Gap at charge neutrality of a Dirac cone in a hexagonal superlattice with plane group p3

In the infinite plane, H = σ·p + U + mσz with p = −i∇ and

U = 0
m = 0.5 + 0.2 C₁ − 0.1 C₂ − 0.1 C₃
C₁ = cos x + cos y + cos(x − y)
C₂ = sin(2x − y) − sin(x − 2y) − sin(x + y)
C₃ = sin 2x − sin 2y − sin(2x − 2y)

The coordinates are the phases of the reciprocal basis vectors b₁ and b₂, the second anticlockwise of the first, and energies are in units of ħ|b₁| times the cone's velocity. Reciprocal vectors G = (h, j) have integer entries, and |G|² = h² + hj + j². Number the bands in order as …, −1, 1, …, continuing from the bare cones. Bound Δ = min E₁(k) − max E₋₁(k).

Bounds, including those on ‖W‖ and |k| below, are rounded outwards (lower ones down, upper ones up). Percentages and bounds on Δ come from the printed numbers.

Subdivision bounds the two entries of W = U + mσz: −0.06 ≤ 0.5 + 0.2 C₁ − 0.1 C₂ − 0.1 C₃ ≤ 1.11 and −1.11 ≤ −0.5 − 0.2 C₁ + 0.1 C₂ + 0.1 C₃ ≤ 0.06. So ‖W‖ ≤ 1.11.

H has no lowest level, so a truncated matrix A gives no bound by itself. In the window |E| < 0.75, and for |k| ≤ 0.578, an omitted wave keeps a margin d = |G| − 0.578 − 1.11 − 0.75. If every d is positive, the omitted block of H − E has an inverse between ±1/d, even while W is being switched on. So by the Schur complement, with N states kept, bands −1 and 1 lie between levels N/2 and N/2 + 1 of A − R and the same levels of A + R, where R = Σ W|p⟩⟨p|W/d over the omitted states. A bound counts only if it falls inside the window. Where a coarse search puts the edges:

states | least d | E₋₁ at Γ, in A | certified | E₁ at Γ, in A | certified
14 | (√3 − 0.578) − 1.86 ≈ −0.71 | −0.4497 | no bound | 0.4497 | no bound
38 | (√7 − 0.578) − 1.86 ≈ 0.21 | −0.4433 | [−0.451, −0.433] | 0.4433 | [0.433, 0.451]
86 | (√13 − 0.578) − 1.86 ≈ 1.17 | −0.44386 | [−0.44396, −0.44376] | 0.44386 | [0.44376, 0.44396]

In A, E₋₁ is too low with 14 states and too high with 38 states, and E₁ is too low with 38 states and too high with 14 states. The lattice's symmetries, with the spin turned to match, leave 1/3 of the zone, a polygon with corners Γ = (0, 0), M′ = (1/2, −1/2), M = (0, 1/2), K′ = (2/3, −1/3) and K = (1/3, 1/3).

k | bare cones | E₋₁ | E₁
Γ | 0, 0 | [−0.444, −0.443] | [0.443, 0.444]
M′ | −0.50, 0.50 | [−0.596, −0.594] | [0.594, 0.596]
K | −0.58, 0.58 | [−0.648, −0.647] | [0.636, 0.637]
K′ | −0.58, 0.58 | [−0.637, −0.636] | [0.647, 0.648]

A is affine in k. On a triangle, the top Ritz value of A + R in the centre's states up to band −1 is convex, and so greatest at a corner. Six triangles give E₋₁ ≤ −0.387:

corners | top Ritz value there
Γ, M, (1/6, 1/6) | −0.387, −0.565, −0.508
Γ, (1/3, −1/6), K | −0.387, −0.482, −0.583
Γ, M′, (1/3, −1/6) | −0.387, −0.565, −0.507
(1/6, 1/6), M, K | −0.501, −0.575, −0.633
(1/3, −1/6), M′, K′ | −0.501, −0.575, −0.622
(1/3, −1/6), K′, K | −0.491, −0.599, −0.565

For E₁, add to A − R a large multiple of the projector on the centre's states up to band −1. By its rank, the least eigenvalue is still at most the level that bounds E₁. That is concave, and so least at a corner. Six triangles give E₁ ≥ 0.387:

corners | least eigenvalue there
Γ, M, (1/6, 1/6) | 0.387, 0.564, 0.507
Γ, (1/3, −1/6), K | 0.387, 0.482, 0.574
Γ, M′, (1/3, −1/6) | 0.387, 0.564, 0.508
(1/6, 1/6), M, K | 0.500, 0.575, 0.622
(1/3, −1/6), M′, K′ | 0.501, 0.575, 0.632
(1/3, −1/6), K′, K | 0.491, 0.607, 0.557

Conversely, E₋₁ ≥ −0.44396 at Γ and E₁ ≤ 0.44396 there too, so Δ ≤ 0.88792. The slack is the distance to that, as a share of its size. Now bisect the worst cell repeatedly, each half keeping its parent's bound if that is better.

triangles | max E₋₁ ≤ | min E₁ ≥ | Δ ≥ | slack | time
6 + 6 | −0.387 | 0.387 | 0.774 | 13% | 0.1 s
24 + 24 | −0.4427 | 0.4426 | 0.8853 | 0.30% | 0.5 s

So 0.8853 ≤ Δ ≤ 0.88792. Discarding the cells whose bounds rule them out puts the maximum within 0.073 of Γ and the minimum within 0.073 of Γ, up to symmetry.